Order of two Bloch levels at Γ in a hexagonal lattice with plane group p6mm

A particle in the infinite continuum has H = −∇² + V, with

V = 0.1 C₁ − 0.05 C₂
C₁ = cos x + cos y + cos(x − y)
C₂ = cos 3x + cos 3y + cos(3x − 3y)

The coordinates are the phases bᵢ·r of the cell's reciprocal basis, so ∇² = ∂x² + ∂x∂y + ∂y², with energies in units of ħ²b₁²/2m. Reciprocal vectors G = (h, j) have integer entries, and |G|² = h² + hj + j².

At Bloch vector k = (0, 0), sector A is even under (x, y) → (−x + y, y), and odd under (−x, −x + y). Sector B is odd under (−x, −x + y) and (x, x − y). Bound their lowest levels, E_A and E_B, and Δ = E_B − E_A.

Bounds and percentage ranges are rounded outwards (lower limits down, upper ones up). Percentages, and bounds on Δ for this V, come from the printed numbers.

Term by term V ≥ −(0.1×3 + 0.05×3) = −0.45, and subdividing the cell proves V ≥ v = −0.301.

Sector A has symmetrized waves of kinetic energy 1, 4, 7, …, of which eight are needed.

function | kinetic energy t | mean square
f₁ = sin x − sin y − sin(x − y) | 1 | 3/2
f₂ = sin 2x − sin 2y − sin(2x − 2y) | 4 | 3/2
f₃ = sin(3x − 2y) − sin(3x − y) + sin(2x − 3y) − sin(2x + y) − sin(x − 3y) + sin(x + 2y) | 7 | 3
f₄ = sin 3x − sin 3y − sin(3x − 3y) | 9 | 3/2
f₅ = sin(4x − 3y) − sin(4x − y) + sin(3x − 4y) − sin(3x + y) − sin(x − 4y) + sin(x + 3y) | 13 | 3
f₆ = sin 4x − sin 4y − sin(4x − 4y) | 16 | 3/2
f₇ = sin(5x − 3y) − sin(5x − 2y) + sin(3x − 5y) − sin(3x + 2y) − sin(2x − 5y) + sin(2x + 3y) | 19 | 3
f₈ = sin 5x − sin 5y − sin(5x − 5y) | 25 | 3/2

C₁f₁ = −f₁ + (1/2) f₂
C₂f₁ = −(1/2) f₂ − (1/2) f₃ + (1/2) f₅ + (1/2) f₆
Vf₁ = −0.1 f₁ + 0.075 f₂ + 0.025 f₃ − 0.025 f₅ − 0.025 f₆
C₁f₂ = (1/2) f₁ − (1/2) f₃ + (1/2) f₄
C₂f₂ = −(1/2) f₁ + (1/2) f₃ + (1/2) f₇ + (1/2) f₈
Vf₂ = 0.075 f₁ − 0.075 f₃ + 0.05 f₄ − 0.025 f₇ − 0.025 f₈

So f₁ has energy θ = 1 − 0.1 = 0.9, and squared couplings (after normalization) w₂ = 0.075² = 0.005625, w₃ = 0.025²×2 = 0.00125, w₅ = 0.025²×2 = 0.00125 and w₆ = 0.025² = 0.000625. Orthogonal to f₁ and f₂, H ≥ t + v ≥ 7 − 0.301 = 6.699. So E = 0.8977 is a lower bound if the Schur complement of H − E on f₁ and f₂ is nonnegative. Each other function lowers that by at most the product of its couplings over t + v − E, which leaves 3/2 × [[a, b], [b, c]], with
a = 0.0023 − 0.00125/5.8013 − 0.00125/11.8013 − 0.000625/14.8013 ≥ 0.00193
c = 3.1023 − 0.01125/5.8013 − 0.0025/7.8013 − 0.00125/17.8013 − 0.000625/23.8013 ≥ 3.09994
|b| = |0.075 + 0.00375/5.8013| ≤ 0.07565
As a > 0 and ac ≥ b², E_A ≥ 0.8977. From above, f₁ + u f₂ has energy (0.9 + 0.15 u + 4 u²)/(1 + u²), and u = −0.024 gives E_A ≤ 0.8982.

Sector B starts at t = 1, 3, 4, …, of which eleven are needed.

function | t | mean square
g₁ = cos y − cos(x − y) | 1 | 1
g₂ = cos(2x − y) − cos(x + y) | 3 | 1
g₃ = cos 2y − cos(2x − 2y) | 4 | 1
g₄ = cos(3x − y) − cos(2x + y) | 7 | 1
g₅ = cos(3x − 2y) − cos(x + 2y) | 7 | 1
g₆ = cos(4x − 2y) − cos(2x + 2y) | 12 | 1
g₇ = cos(4x − y) − cos(3x + y) | 13 | 1
g₈ = cos(3x − 4y) − cos(x − 4y) | 13 | 1
g₉ = cos 4y − cos(4x − 4y) | 16 | 1
g₁₀ = cos(5x − y) − cos(4x + y) | 21 | 1
g₁₁ = cos(5x − 4y) − cos(x + 4y) | 21 | 1

C₁g₁ = −(1/2) g₁ − (1/2) g₂ + (1/2) g₃
C₂g₁ = (1/2) g₃ + (1/2) g₄ + (1/2) g₅ − (1/2) g₇ + (1/2) g₈ + (1/2) g₉
Vg₁ = −0.05 g₁ − 0.05 g₂ + 0.025 g₃ − 0.025 g₄ − 0.025 g₅ + 0.025 g₇ − 0.025 g₈ − 0.025 g₉
C₁g₂ = −(1/2) g₁ − (1/2) g₃ + (1/2) g₄ + (1/2) g₅
C₂g₂ = −(1/2) g₂ − (1/2) g₆ + (1/2) g₁₀ + (1/2) g₁₁
Vg₂ = −0.05 g₁ + 0.025 g₂ − 0.05 g₃ + 0.05 g₄ + 0.05 g₅ + 0.025 g₆ − 0.025 g₁₀ − 0.025 g₁₁

Here θ = 1 − 0.05 = 0.95, and w₂ = 0.05² = 0.0025, w₃ = 0.025² = 0.000625, w₄ = 0.025² = 0.000625, w₅ = 0.025² = 0.000625, w₇ = 0.025² = 0.000625, w₈ = 0.025² = 0.000625 and w₉ = 0.025² = 0.000625. Keeping g₁ and g₂, with E = 0.9482 below 4 − 0.301:
a = 0.0018 − 0.000625/2.7508 − 0.00125/5.7508 − 0.00125/11.7508 − 0.000625/14.7508 ≥ 0.0012
c = 2.0768 − 0.0025/2.7508 − 0.005/5.7508 − 0.000625/10.7508 − 0.00125/19.7508 ≥ 2.0749
|b| = |−0.05 + 0.00125/2.7508 + 0.0025/5.7508| ≤ 0.04912
As a > 0 and ac ≥ b², E_B ≥ 0.9482. From above, g₁ + u g₂ has energy (0.95 − 0.1 u + 3.025 u²)/(1 + u²), and u = 0.024 gives E_B ≤ 0.9488.

So far 0.05 ≤ Δ ≤ 0.0511, which already puts A lower. Now let P project on a sector's n functions of least kinetic energy, listed above or not. Ritz's upper bound ignores the rest. Schur's lower bound keeps the couplings to them, but lowers V to −0.301 among them. Aronszajn's lowers W = V + 0.301 ≥ 0 to WP(PWP)⁻¹PW, and also bounds the second level, which Temple's inequality needs.

sector | n | Ritz (upper) | Schur | Aronszajn | Temple | (upper − best lower)/splitting | time
A | 1 | 0.9000 | 0.8976 | 0.8976 | 0.8969 | 4.8% | 4 ms
A | 3 | 0.89795 | 0.89779 | 0.89779 | 0.89733 | 0.32% | 3 ms
A | 7 | 0.89780038 | 0.89780035 | 0.89780035 | 0.89780018 | 5.9×10⁻⁵% | 3 ms
B | 1 | 0.9500 | 0.9479 | 0.9479 | 0.9464 | 4.2% | 4 ms
B | 3 | 0.94862 | 0.94827 | 0.94827 | 0.94717 | 0.69% | 4 ms
B | 7 | 0.94844 | 0.94828 | 0.94828 | 0.94751 | 0.32% | 4 ms
B | 18 | 0.94828295 | 0.94828294 | 0.94828294 | 0.94828286 | 2.0×10⁻⁵% | 4 ms

Hence 0.05048256 ≤ Δ ≤ 0.05048260, and A is lower. Among all the levels at this k (uncertified), E_A is band 2 and E_B is shared by bands 3 and 4.

First-order perturbation theory gives Δ = 0.05. Second order gives 0.9 − 0.005625/3 − 0.00125/6 − 0.00125/12 − 0.000625/15 ≈ 0.89777083 for A, which is provably too low, by 0.058% to 0.059% of |Δ|. For B it gives 0.95 − 0.0025/2 − 0.000625/3 − 0.00125/6 − 0.00125/12 − 0.000625/15 ≈ 0.94818750, which is provably too low, by about 0.19% of |Δ|.

By Hellmann–Feynman, ⟨C⟩ is a level's slope in that term's amplitude. The means in the converged states are uncertified, and the last column is proved.

term | mean in f₁ | in state A | in g₁ | in state B | Δ without the term
C₁ | −1 | −1.02 | −1/2 | −0.53 | [−0.000001, 0.000001]
C₂ | 0 | 0.04 | 0 | 0.01 | [0.0488, 0.0489]